Landau levels with both Rashba and Dresselhaus coupling

An electron in the continuum plane has H = ½π² + (σ_xπ_y − σ_yπ_x) + ½(σ_xπ_x − σ_yπ_y) − 0.25σ_z, with π = p + ½(−y, x) for a field B = 1, Pauli matrices σ and ħ = m = e = 1. With n the Landau index, the parity (−1)ⁿσ_z is conserved. Enclose E, the lowest Landau level of parity −1.

Bounds, including intermediate ones, are rounded outwards (lower ones down, upper ones up). Relative gaps and percentages come from the printed numbers.

The state (n, σ_z) has energy (n + ½) − 0.25σ_z. The Rashba term joins (n, ↑) to (n + 1, ↓), with the squared element 2·1·1²(n + 1) = 2(n + 1). The Dresselhaus term joins (n, ↓) to (n + 1, ↑), with ½(n + 1). The sector is a chain with energies aᵢ and bonds bᵢ from i to i + 1:
i | n, spin | aᵢ | bᵢ²
0 | 0, ↓ | 0.75 | 0.5
1 | 1, ↑ | 1.25 | 4
2 | 2, ↓ | 2.75 | 1.5
3 | 3, ↑ | 3.25 | 8
4 | 4, ↓ | 4.75 | 2.5
5 | 5, ↑ | 5.25 | 12
6 | 6, ↓ | 6.75 | 3.5
7 | 7, ↑ | 7.25 | 16
8 | 8, ↓ | 8.75 | 4.5
9 | 9, ↑ | 9.25 | 20
10 | 10, ↓ | 10.75 | 5.5
11 | 11, ↑ | 11.25 | 24

Completing the square on the lowering operator leaves 0.5 − 0.25 − 2 = −1.75 for ↑ and 0.5 + 0.25 − 0.5 = 0.25 for ↓, so H ≥ −1.75.

Cutting the chain gives upper bounds. For lower bounds, Cauchy–Schwarz trades each bond b of the tail for shifts −w and −b²/w of its two sites. If the tail then stays above ε, there are at most as many levels below ε as negative pivots dᵢ = aᵢ − ε − bᵢ²/dᵢ₊₁.

Keep 5 sites, with w alternating between 0.65 and 2 from b₄ on. Site 5 becomes 5.25 − 2 − 2.5/0.65 ≥ −0.597, and site 6 becomes 6.75 − 0.65 − 12/2 ≥ 0.100. Every two sites these rise by 0.46 and 0. At ε = −0.614:
  d₄ = 5.364 − 0.65 ≈ 4.714
  d₃ = 3.864 − 8/4.714 ≈ 2.16693
  d₂ = 3.364 − 1.5/2.16693 ≈ 2.67178
  d₁ = 1.864 − 4/2.67178 ≈ 0.36687
  d₀ = 1.364 − 0.5/0.36687 ≈ 0.0011
With no negative pivots, E ≥ −0.614. The plain cut at ε = −0.597 has
  d₄ = 5.347
  d₃ = 3.847 − 8/5.347 ≈ 2.3508
  d₂ = 3.347 − 1.5/2.3508 ≈ 2.7089
  d₁ = 1.847 − 4/2.7089 ≈ 0.3704
  d₀ = 1.347 − 0.5/0.3704 ≈ −0.0029
With one negative pivot, E ≤ −0.597.

Keep 10 sites, with w alternating between 2 and 0.56 from b₉ on. Site 10 becomes 10.75 − 0.56 − 20/2 ≥ 0.1900000, and site 11 becomes 11.25 − 2 − 5.5/0.56 ≥ −0.5714286. Every two sites these rise by 0 and 0.21. At ε = −0.6126499:
  d₉ = 9.8626499 − 2 ≈ 7.863
  d₈ = 9.3626499 − 4.5/7.863 ≈ 8.7903
  d₇ = 7.8626499 − 16/8.7903 ≈ 6.0425
  d₆ = 7.3626499 − 3.5/6.0425 ≈ 6.78342
  d₅ = 5.8626499 − 12/6.78342 ≈ 4.09363
  d₄ = 5.3626499 − 2.5/4.09363 ≈ 4.751945
  d₃ = 3.8626499 − 8/4.751945 ≈ 2.1791287
  d₂ = 3.3626499 − 1.5/2.1791287 ≈ 2.67430139
  d₁ = 1.8626499 − 4/2.67430139 ≈ 0.366932172
  d₀ = 1.3626499 − 0.5/0.366932172 ≈ 0.00000024
With no negative pivots, E ≥ −0.6126499. The plain cut at ε = −0.6126472 has
  d₉ = 9.8626472
  d₈ = 9.3626472 − 4.5/9.8626 ≈ 8.90638
  d₇ = 7.8626472 − 16/8.90638 ≈ 6.06618
  d₆ = 7.3626472 − 3.5/6.06618 ≈ 6.785678
  d₅ = 5.8626472 − 12/6.785678 ≈ 4.0942167
  d₄ = 5.3626472 − 2.5/4.0942167 ≈ 4.75202979
  d₃ = 3.8626472 − 8/4.75202979 ≈ 2.1791560702
  d₂ = 3.3626472 − 1.5/2.1791560702 ≈ 2.6743073328
  d₁ = 1.8626472 − 4/2.6743073328 ≈ 0.366932795
  d₀ = 1.3626472 − 0.5/0.366932795 ≈ −0.00000015
With one negative pivot, E ≤ −0.6126472.

In exact arithmetic, with gaps relative to the cyclotron energy 1:
sites | first w | lower | upper | relative gap | seconds
1 | 1.8 | −1.1 | 0.8 | 1.9 | 0.02
2 | 2 | −1.1 | 0.3 | 1.4 | 0.03
3 | 0.8 | −0.65 | −0.43 | 0.22 | 0.04
4 | 2 | −0.65 | −0.52 | 0.13 | 0.03
5 | 0.65 | −0.614 | −0.597 | 0.017 | 0.04
6 | 2 | −0.6138 | −0.6074 | 0.0064 | 0.04
8 | 2 | −0.61268 | −0.61249 | 1.9e-4 | 0.04
10 | 2 | −0.6126499 | −0.6126472 | 2.7e-6 | 0.04
12 | 2 | −0.612649623 | −0.612649596 | 2.7e-8 | 0.04

The eigenstate's weights on sites 0 to 9 are about 0.1294, 0.4808, 0.2689, 0.0849, 0.0301, 0.0045, 0.0012, 1.1e-4, 2.3e-5 and 1.6e-6 (uncertified). They give ⟨σ_z⟩ ≈ 0.141. Second-order perturbation theory from site 0 gives 0.75 − 0.5/0.5 ≈ −0.250, which is above the best upper bound by 36% of 1.

The first three levels of each parity:
parity | level | lower | upper
+1 | 1 | −0.80193 | −0.80192
+1 | 2 | 0.10625 | 0.10626
+1 | 3 | 1.31927 | 1.31928
−1 | 1 | −0.61265 | −0.61264
−1 | 2 | 0.50960 | 0.50961
−1 | 3 | 1.10185 | 1.10186
The ground level has parity +1, and the first gap lies between 0.18927 and 0.18929, against 0.5 without spin–orbit coupling.